A conformal image of the disc, of degree 3

The region is the image of |z| < 1 under f = z + z²/3 + z³/18. Bound the lowest eigenvalue λ of the continuum −∇² with a hard wall.

Bounds are rounded outwards (lower ones down, upper ones up). Gaps and percentages come from the printed bounds.

Here f′ = 1 + 2z/3 + z²/6, and 2/3 + 1/6 ≤ 1, so Re f′ > 0 and f is one-to-one. Pulled back to the disc, with z = r exp(iθ), the problem is −∇²ψ = λ|f′|²ψ. The area is π(1 + 2/9 + 1/108) ≤ 1.23149π, so with j = 2.4048255…, Faber–Krahn gives λ ≥ j²/1.23149 ≥ 4.696. The trial state 1 − r² gives λ ≤ 1/(1/6 + 1/54 + 1/2160) ≤ 5.387. The torsion function solves −∇²w₁ = |f′|² term by term:

source | term of w₁ | ∫source×w₁/π
1 | (1 − r²)/4 | 83/576
4r²/9 | (1 − r⁴)/36 | 211/9720
r⁴/36 | (1 − r⁶)/1296 | 0.000685
4r/3 × cos θ | (r − r³)/6 × cos θ | 13/648
2r³/9 × cos θ | (r − r⁵)/108 × cos θ | 0.001680
r²/3 × cos 2θ | (r² − r⁴)/36 × cos 2θ | 1/2592

The last column adds up to m₁ ≤ 0.18862. The disc with the same torsional rigidity πm₁ has a lower level (Kohler-Jobin), so λ ≥ j²/√(8m₁) ≥ 4.7079. Iterate −∇²wₙ₊₁ = |f′|²wₙ exactly, with mₙ = ∫|f′|²wₙ/π and m₀ = area/π. Then wₙ has the energy m₂ₙ₋₁/m₂ₙ, an upper bound, and the variance m₂ₙ₋₂/m₂ₙ − (m₂ₙ₋₁/m₂ₙ)². From below, Payne–Rayner's (∫ψ)² ≥ (4π/λ)∫ψ² gives λ²ⁿ⁺¹ ≥ 4/m₂ₙ, and Temple can use λ₂ ≥ 9.39, twice Faber–Krahn's bound (Krahn–Szegő).

n | m₂ₙ₋₁ | m₂ₙ | variance | Payne–Rayner | Temple | upper | Temple's gap/upper | time so far
1 | 0.188618113 | 0.0385242108 | 7.995 | 4.7001 | 3.117 | 4.897 | 36% | 1 ms
2 | 0.00811561808 | 0.00171826709 | 0.112 | 4.7140 | 4.699 | 4.724 | 0.53% | 4 ms
3 | 0.000364129347 | 7.71783863×10⁻⁵ | 0.003845 | 4.7152 | 4.71719 | 4.7180223 | 0.018% | 10 ms

The best mixtures of the first two, three and four iterates put λ in [4.707, 4.719], [4.717795, 4.717829] and [4.717826, 4.717827]. Against the last upper bound, Faber–Krahn is 0.46% too low, and Kohler-Jobin 0.21%.